The spin of four strongly repelling electrons on a hexagonal prism

The 12 sites have one orbital each, and the 18 bonds are 1–2–3–4–5–6, 7–8–9–10–11–12, 1–6, 1–7, 2–8, 3–9, 4–10, 5–11, 6–12 and 7–12. The Hamiltonian is H = −t Σ hᵢⱼ + U Σ nᵢ↑nᵢ↓, where hᵢⱼ = Σσ (c†ᵢσ cⱼσ + h.c.) hops along a bond. Here t = 1, so energies are in units of t.

This finite Hubbard model holds four electrons, and E(S) is its lowest energy with total spin S. Which spin does the ground state have at large U, and from which U on can that be proved?

Each U that suffices for the proof is rounded up, as are bounds marked ≤. Ratios come from the printed numbers.

The one-electron levels are ±3, ±2 (twice), ±1 and 0 (four times). The fully polarized state fills the lowest four, for an energy of −8.0000 at any U. Let T be the hopping, P project on states with no doubly occupied site, and Q = 1 − P. At U = ∞ only PTP is left.

S | multiplets in P | in Q | lowest of T | lowest of PTP
0 | 990 | 726 | −10.0000 | −8.2416
1 | 1485 | 660 | −10.0000 | −8.5648
2 | 495 | 0 | −8.0000 | −8.0000

The triplet wins at U = ∞, and since that state feels no repulsion, its energy E* ≈ −8.5648 is an upper bound at every U. For another spin, let γ be the height of PTP above E*, and κ the depth of T below E*, so that Q(H − E*)Q ≥ U − κ. With B = QTP, the Schur complement shows that this spin lies above E* once U > κ + ‖B(PTP − E*)⁻¹B†‖, and more crudely once U > κ + ‖B‖²/γ. For S = 0 the crude value is about 1.4352 + 22.69/0.3232. Keeping all of QHQ gives the exact U at which the spin passes E*. Each value is rounded up and verified (4.5 s in all), and covers every larger U. S = 2 has no states in Q, and stays above E*.

S | κ | γ | ‖B‖² | U that suffices: crude | with the resolvent | with all of QHQ
0 | 1.4352 | 0.3232 | 22.69 | 71.7 | 25.1 | 19.5

So the ground state is a triplet for every U ≥ 19.5. The crude test asks for 3.7 times that, and the resolvent for 1.29 times. The triplet's own energy is lower at finite U, and an upper bound found at one U holds for all smaller U. Using it in place of E* extends the proof a step at a time.

from U | E(1) ≤ | first other spin to reach it | proved down to U
19.5 | −8.8350 | 0 | 8.93
8.93 | −9.0639 | 0 | 5.35
5.35 | −9.2553 | 0 | 3.54
3.54 | −9.4138 | 0 | 2.46
2.46 | −9.5428 | 0 | 1.76
1.76 | −9.6457 | 0 | 1.28
1.28 | −9.7272 | 0 | 0.94
0.94 | −9.7912 | 0 | 0.7

Together these prove S = 1 for all U ≥ 0.7, where we stop. Uncertified values of E(S) − E*, for the spins that depend on U, are:

U | S = 0 | S = 1
0.5 | −1.280 | −1.318
1 | −1.147 | −1.215
2 | −0.930 | −1.044
5 | −0.530 | −0.717
10 | −0.224 | −0.460
20 | 0.008 | −0.264
50 | 0.186 | −0.115

Other electron numbers N < 12 go the same way, where no spin has over 2600 multiplets. Each other spin listed has no states in Q, and so stays above E* at every U.

N | E* | other S | κ | γ
2 | −5.6220 (S = 0) | 1 | −0.6220 | 0.6220
3 | −7.1657 (S = 1/2) | 3/2 | −0.1657 | 0.1657